Five neutrons in the 0h11/2 shell with a delta force: bounds on the lowest I = 5/2 level

Five neutrons occupy one j = 11/2 orbit, a finite basis of 12 states, as in the simplest model of ¹²⁵Sn on a ¹²⁰Sn core. In MeV,
H = −2 n₀ − 0.49 n₂ − 0.26 n₄ − 0.16 n₆ − 0.11 n₈ − 0.06 n₁₀,
where n_J counts the pairs of angular momentum J = 0, 2, …, 10. The pair energies are those of an attractive contact force, scaled and rounded. Bound E, the lowest of the three levels with total spin I = 5/2.

Bounds are rounded outwards (lower ones down, upper ones up), and the certificate's collected terms down. Gaps and percentages come from the printed numbers.

⟨H⟩ depends only on the mean n_J ≥ 0, so minimizing it under any conditions that every state obeys bounds E from below. There are 5·4/2 = 10 pairs, so E ≥ 10·(−2) = −20. Written as a sum over pairs, I² fixes X = 6 n₂ + 20 n₄ + 42 n₆ + 72 n₈ + 110 n₁₀ at I(I + 1) + 5·3·j(j + 1) = 35/4 + 2145/4 = 545. These sum rules give −10.39, at n₀ = 111/22 and n₁₀ = 109/22.

The square of the rank-k multipole operator (k = 2, …, 11) can't be negative. Recoupled into pairs, it is G_k = 5 + 2 Σ R_k(J) n_J ≥ 0, with R_k(J) = −12{11/2 11/2 J; 11/2 11/2 k} (a 6j symbol). With v particles unpaired (the seniority), the quasi-spin Casimir gives n₀ = (5 − v)(9 − v)/24. The levels divide into 1 with v = 3 and 2 with v = 5, so n₀ ≤ 1/2.

Of these 11 inequalities the minimum violates six. Each step imposes the violated one that raises the bound most. Only the closest runners-up are named, and bounds come from the unrounded minima.
1. Imposing n₀ ≤ 1/2 gives E ≥ −3.64, at n₀ = 1/2, n₂ = 125/26 and n₁₀ = 61/13. In its place, G₁₁ (which was −5.1) would give −5.81, G₃ (which was −9.3) would give −6.24 and G₅ (which was −8.4) would give −6.83.
2. G₃ = 5 − (6006 n₀ + 3198 n₂ − 1058 n₄ − 2730 n₆ + 294 n₈ + 2574 n₁₀)/3003 is −5.14 there. Imposing G₃ ≥ 0 gives E ≥ −3.15, at n₀ = 1/2, n₂ ≈ 3.04, n₆ ≈ 2.70 and n₁₀ ≈ 3.76. In its place, G₁₁ (which was −1.8) would give −3.20.
3. G₅ = 5 − (14586 n₀ − 102 n₂ − 5695 n₄ + 4953 n₆ − 2445 n₈ + 4851 n₁₀)/7293 is −0.292 there. Imposing G₅ ≥ 0 gives E ≥ −3.14, at n₀ = 1/2, n₂ ≈ 3.02, n₆ ≈ 2.57, n₈ ≈ 0.306 and n₁₀ ≈ 3.61.
Now all 11 hold. For a certificate, subtract the conditions with rounded multipliers, collect terms, and give all 10 pairs the lowest coefficient:
H ≥ H − 1.331 (1/2 − n₀) − 0.1022 G₃ − 0.02892 G₅ − 0.004119 (X − 545)
≥ 0.9237 − 0.4068 n₀ − 0.4063 n₂ − 0.4010 n₄ − 0.4063 n₆ − 0.4063 n₈ − 0.4063 n₁₀
≥ 0.9237 − 10·0.4068 ≥ −3.15. The unrounded certificate, which isn't printed, proves the stronger −3.14.
Leaving out one group at a time, the linear program falls to −4.94 without seniority and to −3.64 without the odd-rank G_k, and can spare the even-rank G_k.

Trial states in this sector bound E from above. One of greatest G₂, with n_J ≈ 0.06, 1.66, 2.34, 1.41, 1.85, 2.69, gives E ≤ −2.12. The best I = 5/2 vector in 46 determinants (30 ms), with n_J ≈ 0.50, 0.79, 1.67, 1.73, 3.94, 1.37, gives E ≤ −2.61. (The state of seniority 3 does as well, to two decimals.) The best vector's excess of 0.54 MeV over −3.15 comes from the certificate's terms (multiplier times value in the unrounded state), led by 0.1022·3.75 for G₃ (71%) and 0.02892·4.55 for G₅ (24%). The other 5% is rounding and smaller terms.

For O of the form a†a†a† (T1) or a†a†a (T2), the three-body terms of O†O + OO† ≥ 0 cancel, which leaves 28 matrix conditions on the n_J, of size ≤ 6. Step 3 violates 17, above all T2 at rank 5/2. That one implies −97 n₀ − 51 n₂ + 212 n₄ + 9 n₆ + 66 n₈ − 48 n₁₀ ≥ 0, where step 3 has −332, and this cut alone gives −3.09. With all 28, a minimum (uncertified) has n_J ≈ 0.50, 2.17, 1.20, 1.71, 1.33, 3.10.
conditions | E ≥ | gap | time
sum rules | −10.39 | 401% | <1 ms
linear program | −3.14 | 27% | 1 ms
+ T1 | −3.10 | 25% | 20 ms
+ T2 | −2.98 | 19% | 50 ms
Gaps to the upper bound are shares of the 1.94 MeV spread of the pair energies. So −2.98 ≤ E ≤ −2.61 MeV, with the lower bound from the T2 row, whose own certificate isn't printed.

Nearby spins have these numbers of levels, two lower bounds and upper bound.
I | levels | linear program | + T1, T2 | E ≤
1/2 | 1 | −2.48 | −2.27 | −1.92
3/2 | 2 | −3.16 | −3.00 | −2.55
5/2 | 3 | −3.14 | −2.98 | −2.61
7/2 | 4 | −3.12 | −2.96 | −2.73
9/2 | 4 | −3.08 | −2.93 | −2.89
11/2 | 5 | −4.14 | −4.09 | −4.00
13/2 | 4 | −2.98 | −2.84 | −2.66
15/2 | 5 | −2.92 | −2.78 | −2.67
The ground state lies at or below −4.00. Run on all 17 possible spins, listed or not, the linear program proves that it has I = 11/2, the least bound among the rest being −3.16 at I = 3/2.